Binary alloy on the simple cubic lattice, with V₁, V₂ and W

The infinite simple cubic lattice consists of the integer points (x, y, z), with metric R² = x² + y² + z². Each site has an occupation n = 0 or 1, and H = Σ V nᵢnⱼ + Σ W nᵢnⱼnₖ, counting each pair once, with couplings labelled by symmetry class. A solute atom has n = 1, and a host atom n = 0. W acts on every image of the straight row (0,0,0), (1,0,0), (2,0,0) (3 per site).

class | R² | example | pairs per site
1 | 1 | (0,0,0) to (1,0,0) | 3
2 | 2 | (0,0,0) to (1,1,0) | 6

Bound the least energy per site E₀ at each concentration θ from 0 to 1, for (V₁, V₂, W) = (20, 5, −4), (10, 2, −1), (−12, 6, −1), (12, 3, 1), (8, 1, 1), (5, 4, 1), (10, −1, −1) and (4, 2, 1).

With spatial averages θ = ⟨n⟩, P = ⟨nᵢnⱼ⟩ and T = ⟨nᵢnⱼnₖ⟩, the energy per site is E = 3V₁P₁ + 6V₂P₂ + 3WT. An inequality that holds in every state of a small cluster can be averaged over all the cluster's symmetry images. That makes it a linear constraint on these moments in any configuration, periodic or not. Below, a, b, c, … are the values on a cluster's sites, in order, and brackets give the classes of their pairs. Coexisting domains of two structures attain the chord between their points (θ, E). Kanamori's method proves a chord to be E₀ by writing E minus the chord as a sum of nonnegative terms.

For (20, 5, −4), E = 60P₁ + 30P₂ − 12T. A search of periodic cells suggests these structures, with moments (θ, P₁, P₂, T):
I: the pure host; (0, 0, 0, 0); E = 0
II: solute atoms only at (0,0,0), with periods (1,1,1), (1,−1,1), (−1,1,1) (4-site cell, space group Im-3m); (1/4, 0, 0, 0); E = 0
III: solute atoms only where y + z ≡ 0 mod 2 (2-site cell, space group P4/mmm); (1/2, 1/6, 1/6, 1/6); E = 13
IV: host atoms only at (0,0,0), with periods (1,1,1), (1,−1,1), (−1,1,1) (4-site cell, space group Im-3m); (3/4, 1/2, 1/2, 1/2); E = 39
V: the pure solute; (1, 1, 1, 1); E = 78

On the straight row a (0,0,0), b (1,0,0), c (2,0,0) [ab, bc in class 1; abc in T], ⟨ab(1−c) + bc(1−a)⟩ = 2P₁ − 2T, so L₁ = P₁ − T ≥ 0.
Chord I–II is exact, as E = 12L₁ + 48P₁ + 30P₂ ≥ 0.
On the regular tetrahedron a (0,0,0), b (1,1,0), c (1,0,1), d (0,1,1) [all pairs in class 2], the integer N = a+b+c+d has ⟨N⟩ = 4θ and ⟨N²⟩ = 4θ + 12P₂, so (N−1)(N−2) ≥ 0 gives L₂ = 1 − 4θ + 6P₂ ≥ 0.
On the square a (0,0,0), b (1,0,0), c (0,1,0), d (1,1,0) [ab, ac, bd, cd in class 1; ad, bc in 2], N = a+b+c+d has ⟨N⟩ = 4θ and ⟨N²⟩ = 4θ + 8P₁ + 4P₂, so (N−1)(N−2) ≥ 0 gives L₃ = 1 − 4θ + 4P₁ + 2P₂ ≥ 0.
Chord II–III is exact, as E − (52θ − 13) = 12L₁ + L₂ + 12L₃ ≥ 0.
On the sites of L₂, N = a+b+c+d has ⟨N⟩ = 4θ and ⟨N²⟩ = 4θ + 12P₂, so (N−2)(N−3) ≥ 0 gives L₄ = 3 − 8θ + 6P₂ ≥ 0.
On the sites of L₃, N = a+b+c+d has ⟨N⟩ = 4θ and ⟨N²⟩ = 4θ + 8P₁ + 4P₂, so (N−2)(N−3) ≥ 0 gives L₅ = 3 − 8θ + 4P₁ + 2P₂ ≥ 0.
Chord III–IV is exact, as E − (104θ − 39) = 12L₁ + L₄ + 12L₅ ≥ 0.
On (0,0,0), (1,1,0) [in class 2], L₆ = ⟨(1−a)(1−b)⟩ = 1 − 2θ + P₂ ≥ 0.
On (0,0,0), (1,0,0) [in class 1], L₇ = ⟨(1−a)(1−b)⟩ = 1 − 2θ + P₁ ≥ 0.
Chord IV–V is exact, as E − (156θ − 78) = 12L₁ + 30L₆ + 48L₇ ≥ 0.

The formation energies E − 78θ are −39/2 (II), −26 (III) and −39/2 (IV). A linear program at fixed θ also bounds E₀, starting from the range that the one-site moment leaves each term alone (Fréchet's inequalities). The table gives its bound at the θ of II, III and IV as larger clusters are admitted, and the worst gap there, relative to the 8 by which III beats a random arrangement with the same θ, which has E = 21.

θ | 1/4 | 1/2 | 3/4 | gap
each term alone (Fréchet) | −3 | −6 | 36 | 238%
plus L on ≤ 3 sites | 0 | 0 | 39 | 163%
plus L on ≤ 4 sites | 0 | 13 | 39 | 0

For (10, 2, −1), E = 30P₁ + 12P₂ − 3T. The candidates are:
I: θ = 0, E = 0
II: θ = 1/4, E = 0
VI: solute atoms only where x + y + z ≡ 0 mod 2 (2-site cell, rock-salt order); (1/2, 0, 1/2, 0); E = 6
IV: θ = 3/4, E = 39/2
V: θ = 1, E = 39

Chord I–II is exact, as E = 3L₁ + 27P₁ + 12P₂ ≥ 0.
Chord II–VI is exact, as E − (24θ − 6) = 3L₁ + 6L₃ + 3P₁ ≥ 0.
Chord VI–IV is exact, as E − (54θ − 21) = 3L₁ + 6L₅ + 3L₇ ≥ 0.
Chord IV–V is exact, as E − (78θ − 39) = 3L₁ + 12L₆ + 27L₇ ≥ 0.
The formation energies E − 39θ are −39/4 (II), −27/2 (VI) and −39/4 (IV). At θ = 1/2 the linear program's bound, with Fréchet's inequalities always kept, drops from 6 to 9/2 without L₁. No other single L matters there.

For (−12, 6, −1), E = −36P₁ + 36P₂ − 3T. The candidates are:
I: θ = 0, E = 0
VII: solute atoms only where z ≡ 0 mod 2 (2-site cell, space group P4/mmm); (1/2, 1/3, 1/6, 1/3); E = −7
V: θ = 1, E = −3

On (0,0,0), (1,0,0), (0,1,0) [ab, ac in 1; bc in 2], (b+c−a)(b+c−a−1) ≥ 0 gives L₈ = θ − 2P₁ + P₂ ≥ 0.
On the tetrahedron a (0,0,0), b (1,0,0), c (0,1,0), d (0,0,1) [ab, ac, ad in 1; bc, bd, cd in 2], N = b+c+d−a has ⟨N⟩ = 2θ and ⟨N²⟩ = 4θ − 6P₁ + 6P₂, so N(N−1) ≥ 0 gives L₉ = θ − 3P₁ + 3P₂ ≥ 0.
Chord I–VII is exact, as E + 14θ = 3L₁ + 3L₈ + 11L₉ ≥ 0.
On the sites of L₉, N = b+c+d−a has ⟨N⟩ = 2θ and ⟨N²⟩ = 4θ − 6P₁ + 6P₂, so (N−1)(N−2) ≥ 0 gives L₁₀ = 1 − θ − 3P₁ + 3P₂ ≥ 0.
Chord VII–V is exact, as E − (8θ − 11) = 3L₁ + 3L₈ + 11L₁₀ ≥ 0.
At θ = 1/2 the linear program's bound drops from −7 to −15/2 without L₁ and −15/2 without L₈. No other single L matters there.

For (12, 3, 1), E = 36P₁ + 18P₂ + 3T. The candidates are:
I: θ = 0, E = 0
II: θ = 1/4, E = 0
VI: θ = 1/2, E = 9
VIII: host atoms only where x + y − z ≡ 0 mod 3 (3-site cell, space group P-3m1); (2/3, 1/3, 1/2, 0); E = 21
IV: θ = 3/4, E = 57/2
IX: host atoms only where 3x + y + 2z ≡ 0 mod 7 (7-site cell, space group R-3); (6/7, 5/7, 5/7, 4/7); E = 282/7
V: θ = 1, E = 57

Chord I–II is exact, as E = 36P₁ + 18P₂ + 3T ≥ 0.
Chord II–VI is exact, as E − (36θ − 9) = 9L₃ + 3T ≥ 0.
Chord VI–VIII is exact, as E − (72θ − 27) = 9L₅ + 3T ≥ 0.
On the centred octahedron a (0,0,−1), b (0,−1,0), c (−1,0,0), d (0,0,0), e (1,0,0), f (0,1,0), g (0,0,1), add these lines, whose means follow the arrows:
  −4(a + b + c + e + f + g) − 6d → −30θ
  ad + bd + cd + de + df + dg → 6P₁
  ab + ac + ae + af + bc + be + bg + cf + cg + ef + eg + fg → 12P₂
  adg + bdf + cde → 3T
Over 2⁷ states the least sum is −12, so L₁₁ = 4 − 10θ + 2P₁ + 4P₂ + T ≥ 0.
Chord VIII–IV is exact, as E − (90θ − 39) = 3L₅ + 18L₇ + 3L₁₁ ≥ 0.
On the sites of L₁₁, add:
  −2d − 4(a + b + c + e + f + g) → −26θ
  ab + ac + ae + af + bc + be + bg + cf + cg + ef + eg + fg → 12P₂
  adg + bdf + cde → 3T
Over 2⁷ states the least sum is −12, so L₁₂ = 12 − 26θ + 12P₂ + 3T ≥ 0.
Chord IV–IX is exact, as E − (110θ − 54) = 6L₆ + 36L₇ + L₁₂ ≥ 0.
On the sites of L₁, L₁₃ = ⟨b(1−a)(1−c)⟩ = θ − 2P₁ + T ≥ 0.
Chord IX–V is exact, as E − (117θ − 60) = 18L₆ + 42L₇ + 3L₁₃ ≥ 0.
The formation energies E − 57θ are −57/4 (II), −39/2 (VI), −17 (VIII), −57/4 (IV) and −60/7 (IX).

For (8, 1, 1), E = 24P₁ + 6P₂ + 3T. The candidates are:
I: θ = 0, E = 0
II: θ = 1/4, E = 0
VI: θ = 1/2, E = 3
VIII: θ = 2/3, E = 11
X: host atoms only at (0,0,0), (2,1,0), (1,2,0), (1,0,1), (3,1,1), (0,2,1), (1,1,2), (0,1,3), with periods (2,2,2), (2,−2,2), (−2,2,2) (32-site cell, space group Ia-3d); (3/4, 1/2, 9/16, 1/4); E = 129/8
IX: θ = 6/7, E = 162/7
V: θ = 1, E = 33

Chord I–II is exact, as E = 24P₁ + 6P₂ + 3T ≥ 0.
Chord II–VI is exact, as E − (12θ − 3) = 3L₃ + 12P₁ + 3T ≥ 0.
Chord VI–VIII is exact, as E − (48θ − 21) = 3L₅ + 12L₇ + 3T ≥ 0.
Chord VIII–X is exact, as E − ((123/2)θ − 30) = 24L₇ + (3/2)L₁₁ + (3/2)L₁₃ ≥ 0.
Chord X–IX is exact, as E − ((131/2)θ − 33) = 27L₇ + (1/2)L₁₂ + (3/2)L₁₃ ≥ 0.
Chord IX–V is exact, as E − (69θ − 36) = 6L₆ + 30L₇ + 3L₁₃ ≥ 0.
The formation energies E − 33θ are −33/4 (II), −27/2 (VI), −11 (VIII), −69/8 (X) and −36/7 (IX).

For (5, 4, 1), E = 15P₁ + 24P₂ + 3T. The candidates are:
I: θ = 0, E = 0
II: θ = 1/4, E = 0
XI: solute atoms only where 2x + 3y − z ≡ 0, 2 mod 6 (6-site cell, space group C2/m); (1/3, 1/18, 1/18, 0); E = 13/6
III: θ = 1/2, E = 7
XII: host atoms only where 4x + 5y − z ≡ 0, 1, 3, 8 mod 10 (10-site cell, space group C2/m); (3/5, 3/10, 3/10, 1/5); E = 123/10
IV: θ = 3/4, E = 21
IX: θ = 6/7, E = 207/7
V: θ = 1, E = 42

Chord I–II is exact, as E = 15P₁ + 24P₂ + 3T ≥ 0.
Chord II–XI is exact, as E − (26θ − 13/2) = (11/4)L₂ + (15/4)L₃ + 3T ≥ 0.
On the sites of L₁₁, add:
  −2(a + b + c + e + f + g) − 3d → −15θ
  ad + bd + cd + de + df + dg → 6P₁
  ab + ac + ae + af + bc + be + bg + cf + cg + ef + eg + fg → 12P₂
  adg + bdf + cde → 3T
Over 2⁷ states the least sum is −4, so L₁₄ = 4 − 15θ + 6P₁ + 12P₂ + 3T ≥ 0.
Chord XI–III is exact, as E − (29θ − 15/2) = (5/4)L₂ + (9/4)L₃ + L₁₄ ≥ 0.
On the sites of L₁₁, add:
  −4(a + b + c + e + f + g) − 9d → −33θ
  2(ad + bd + cd + de + df + dg) → 12P₁
  ab + ac + ae + af + bc + be + bg + cf + cg + ef + eg + fg → 12P₂
  adg + bdf + cde → 3T
Over 2⁷ states the least sum is −12, so L₁₅ = 4 − 11θ + 4P₁ + 4P₂ + T ≥ 0.
Chord III–XII is exact, as E − (53θ − 39/2) = (7/4)L₄ + (3/4)L₅ + 3L₁₅ ≥ 0.
Chord XII–IV is exact, as E − (58θ − 45/2) = (5/4)L₄ + (9/4)L₅ + 3L₁₁ ≥ 0.
Chord IV–IX is exact, as E − (80θ − 39) = 12L₆ + 15L₇ + L₁₂ ≥ 0.
Chord IX–V is exact, as E − (87θ − 45) = 24L₆ + 21L₇ + 3L₁₃ ≥ 0.
The formation energies E − 42θ are −21/2 (II), −71/6 (XI), −14 (III), −129/10 (XII), −21/2 (IV) and −45/7 (IX).

For (10, −1, −1), E = 30P₁ − 6P₂ − 3T. The candidates are:
I: θ = 0, E = 0
VI: θ = 1/2, E = −3
V: θ = 1, E = 21

On the sites of L₆, L₁₆ = ⟨a(1−b)⟩ = θ − P₂ ≥ 0.
Chord I–VI is exact, as E + 6θ = 3L₁ + 6L₁₆ + 27P₁ ≥ 0.
Chord VI–V is exact, as E − (48θ − 27) = 3L₁ + 27L₇ + 6L₁₆ ≥ 0.
At θ = 1/2 the linear program's bound drops from −3 to −9/2 without L₁. No other single L matters there.

For (4, 2, 1), E = 12P₁ + 12P₂ + 3T. The candidates are:
I: θ = 0, E = 0
II: θ = 1/4, E = 0
XI: θ = 1/3, E = 4/3
III: θ = 1/2, E = 9/2
VIII: θ = 2/3, E = 10
IV: θ = 3/4, E = 27/2
IX: θ = 6/7, E = 132/7
V: θ = 1, E = 27

Chord I–II is exact, as E = 12P₁ + 12P₂ + 3T ≥ 0.
Chord II–XI is exact, as E − (16θ − 4) = L₂ + 3L₃ + 3T ≥ 0.
On a (0,0,−1), b (1,0,−1), c (0,1,−1), d (1,1,−1), e (0,−1,0), f (−1,0,0), g (0,0,0), k (1,0,0), l (0,1,0), m (1,1,0), o (2,1,0), p (1,2,0), r (0,0,1), s (1,0,1), t (0,1,1), u (1,1,1), add:
  −2(b + c + s + t) − 4(e + f + o + p) − 5(a + d + r + u) − 10(g + k + l + m) → −84θ
  4(gk + gl + km + lm) + 3(ag + dm + gr + mu) + 2(bk + cl + eg + fg + ks + lt + mo + mp) + ab + ac + bd + cd + rs + rt + su + tu → 52P₁
  2(ae + af + ak + al + dk + dl + do + dp + ef + ek + er + fl + fr + gm + kl + ko + kr + ku + lp + lr + lu + op + ou + pu) + bg + bm + cg + cm + gs + gt + ms + mt → 56P₂
  2(agr + dmu + egl + fgk + kmp + lmo) → 12T
Over 2¹⁶ states the least sum is −22, so L₁₇ = 11 − 42θ + 26P₁ + 28P₂ + 6T ≥ 0.
On a (0,−1,−1), b (−1,0,−1), c (0,0,−1), d (1,0,−1), e (0,1,−1), f (−1,−1,0), g (0,−1,0), k (1,−1,0), l (−1,0,0), m (0,0,0), o (1,0,0), p (−1,1,0), r (0,1,0), s (1,1,0), t (0,−1,1), u (−1,0,1), v (0,0,1), w (1,0,1), β (0,1,1), add:
  −(a + b + d + e + f + k + p + s + t + u + w + β) − 4(c + g + l + o + r + v) − 11m → −47θ
  3(cm + gm + lm + mo + mr + mv) + ac + ag + bc + bl + cd + ce + do + er + fg + fl + gk + gt + ko + lp + lu + os + ow + pr + rs + rβ + tv + uv + vw + vβ → 42P₁
  am + bm + cg + cl + co + cr + dm + em + fm + gl + go + gv + km + lr + lv + mp + ms + mt + mu + mw + mβ + or + ov + rv → 24P₂
  cmv + gmr + lmo → 3T
Over 2¹⁹ states the least sum is −12, so L₁₈ = 12 − 47θ + 42P₁ + 24P₂ + 3T ≥ 0.
On a cluster of 16 sites, optimized weights (not listed), checked on all 2¹⁶ states, give L₁₉ = 33 − 121θ + 68P₁ + 76P₂ + 21T ≥ 0.
Chord XI–III is not proved: E − (19θ − 489/97) = (21/97)L₁₇ + (5/97)L₁₈ + (6/97)L₁₉ + (24/97)T ≥ 0 falls 4/97 short, at moments (40/97, 29/291, 155/1164, 0) for which no structure was found.
Chord III–VIII is exact, as E − (33θ − 12) = 3L₁₅ ≥ 0.
Chord VIII–IV is exact, as E − (42θ − 18) = 6L₇ + 3L₁₁ ≥ 0.
Chord IV–IX is exact, as E − (50θ − 24) = 12L₇ + L₁₂ ≥ 0.
Chord IX–V is exact, as E − (57θ − 30) = 12L₆ + 18L₇ + 3L₁₃ ≥ 0.
The formation energies E − 27θ are −27/4 (II), −23/3 (XI), −9 (III), −8 (VIII), −27/4 (IV) and −30/7 (IX).

The searches whose results were kept took 6 s.